Enclosing the natural occupation numbers of triplet CrO₂

CrO₂ lies in the yz plane, with z pointing from Cr along the bisector of its two equal bonds. It has Cr–O = 1.58 Å and ∠OCrO = 130°. Ĥ is the Coulomb Hamiltonian of 8 electrons (32 more are frozen) in 9 orbitals: 9a₁² 3b₁² 6b₂² 4b₁¹ 10a₁¹ of Hartree–Fock (ROHF) in def2-TZVP, and the 4 virtual combinations closest to the MINAO space. Its rounded integrals define a finite-basis problem, not the continuum one. Energies are in mEh, with totals counted from E(ROHF) = −1192.929 Eh. The spin-averaged Fock levels are 9a₁ −473 (95% on O), 3b₁ −467 (95% on O), 6b₂ −453 (99% on O), 4b₁ −216 (96% on Cr), 10a₁ −215 (96% on Cr), 11a₁ 9 (91% on Cr), 2a₂ 121 (70% on Cr), 7b₂ 165 (62% on Cr) and 12a₁ 271 (71% on Cr). Percentages are uncertified weights of orbitals on sets of like atoms and, below, of vectors in excitations i → a of the ROHF determinant (only the largest are listed).

ψ is the lowest of 1900 ³B₁ states (in C₂v), and n₁ ≥ … ≥ n₉ are the eigenvalues of its spin-summed one-electron density matrix. Given sharp floors L under its energy and β under the next level, bound them from the energies E and occupations of trial states φ: configuration interaction truncated by excitation rank. Bounds are rounded outwards. Widths are taken from the printed bounds; other table entries, intermediate steps and diagnostics use unrounded values.

As an exception, sums of occupations come from their rounded bounds. The margin (±) from Weyl's inequality is rounded up.

The second ³B₁ level (62% 10a₁ → 11a₁), rounded down, is β = 43. A verified Cholesky factorization of Ĥ − β plus a rank-one term proves that only ψ lies below it (this step needs the whole matrix, and is not timed below). A converged Temple bound gives L ≈ −50.226. By Eckart, the angle between φ and ψ has sin²θ ≤ (E − L)/(β − L). Half of any orbital's occupation is a probability, sin²α, and no measurement separates two states by more than their angle, so α moves by at most θ. By min–max this holds for each n_k.

CISDTQ lies 0.026716 above L, so θ ≤ arcsin √(0.026716/93.226) ≈ 0.01693. Its n₆ = 0.0322 has α = 0.1273, so ψ's lies between 2 sin²(0.1273 − θ) and 2 sin²(0.1273 + θ), in [0.024, 0.042]. Its n₃ = 1.9709 has α = 1.4499, so ψ's lies between 2 sin²(1.4499 − θ) and 2 sin²(1.4499 + θ), in [1.962, 1.979]. Weyl's inequality with the trace distance gives only n₆ = 0.0322 ± 0.0339, which does not even prove it positive. The last column divides by the uncertified true n₆ = 0.0323.
φ | dimension | ms to find φ | E − L | θ ≤ | true θ (uncertified) | n₃ of φ | of ψ | n₆ of φ | of ψ | width/n₆
ROHF | 1 | <0.1 | 50.2 | 0.825 | 0.22 | 2 | [0.922, 2] | 0 | [0, 1.078] | 33
CIS | 14 | 0.2 | 50.1 | 0.823 | 0.22 | 1.9996 | [0.895, 2] | 0.0004 | [0, 1.104] | 34
CISD | 144 | 1 | 2.15 | 0.153 | 0.037 | 1.9742 | [1.861, 2] | 0.0285 | [0, 0.145] | 4.5
CISDT | 622 | 23 | 1.68 | 0.135 | 0.026 | 1.9732 | [1.877, 2] | 0.0294 | [0, 0.129] | 4.0
CISDTQ | 1329 | 230 | 0.0267 | 0.0170 | 0.0031 | 1.9709 | [1.962, 1.979] | 0.0322 | [0.024, 0.042] | 0.56
CISDTQ5 | 1779 | 530 | 0.00674 | 0.00851 | 0.0012 | 1.9709 | [1.9666, 1.9749] | 0.0323 | [0.0281, 0.0368] | 0.27
CISDTQ56 | 1893 | 640 | 6.32×10⁻⁵ | 0.000824 | 0.00012 | 1.9709 | [1.97046, 1.97126] | 0.0323 | [0.03188, 0.03272] | 0.026

With CISDTQ56's θ ≤ 0.000824:
occupation | φ's natural orbital | in φ | α | in ψ
n₁ | 100% 6b₂ | 1.97858 | 1.46712 | [1.97823, 1.97892]
n₂ | 100% 3b₁ | 1.97447 | 1.45756 | [1.97409, 1.97484]
n₃ | 100% 9a₁ | 1.97086 | 1.44979 | [1.97046, 1.97126]
n₄ | 100% 4b₁ | 0.99594 | 0.78337 | [0.9942, 0.9976]
n₅ | 100% 10a₁ | 0.99531 | 0.78305 | [0.9936, 0.9970]
n₆ | 100% 7b₂ | 0.03230 | 0.12743 | [0.03188, 0.03272]
n₇ | 100% 2a₂ | 0.02921 | 0.12115 | [0.02881, 0.02961]
n₈ | 58% 12a₁ | 0.02194 | 0.10494 | [0.02160, 0.02229]
n₉ | 59% 11a₁ | 0.00140 | 0.02647 | [0.00131, 0.00150]

The weak occupations, from n₆ on, add up to [0.0836, 0.0862], while 8 less the others gives [0.0803, 0.0895]. Between 0.02 and 1.98, a common rule for choosing active orbitals, lie n₁ to n₈, and provably no others. Lowering L by 0.1 would widen n₆ to [0.017, 0.051], by 1 to [0.001, 0.105] and by 10 to [0, 0.369].

Varying Cr–O, with new orbitals, CISDTQ56 gives:
Cr–O | E − L | β − L | θ ≤ | n₃ of φ | of ψ | n₆ of φ | of ψ
1.40 Å | 3.11×10⁻⁵ | 102 | 0.000554 | 1.9781 (9a₁) | [1.97787, 1.97834] | 0.0245 (7b₂) | [0.02424, 0.02473]
1.58 Å | 6.32×10⁻⁵ | 93 | 0.000824 | 1.9709 (9a₁) | [1.97046, 1.97126] | 0.0323 (7b₂) | [0.03188, 0.03272]
1.70 Å | 0.000149 | 81 | 0.00136 | 1.9564 (9a₁) | [1.9556, 1.9573] | 0.0482 (7b₂) | [0.0473, 0.0491]
1.90 Å | 0.000166 | 50 | 0.00183 | 1.9263 (3b₁) | [1.9249, 1.9277] | 0.0820 (2a₂) | [0.0805, 0.0835]

So n₆ rises at each step from 1.40 Å to 1.90 Å.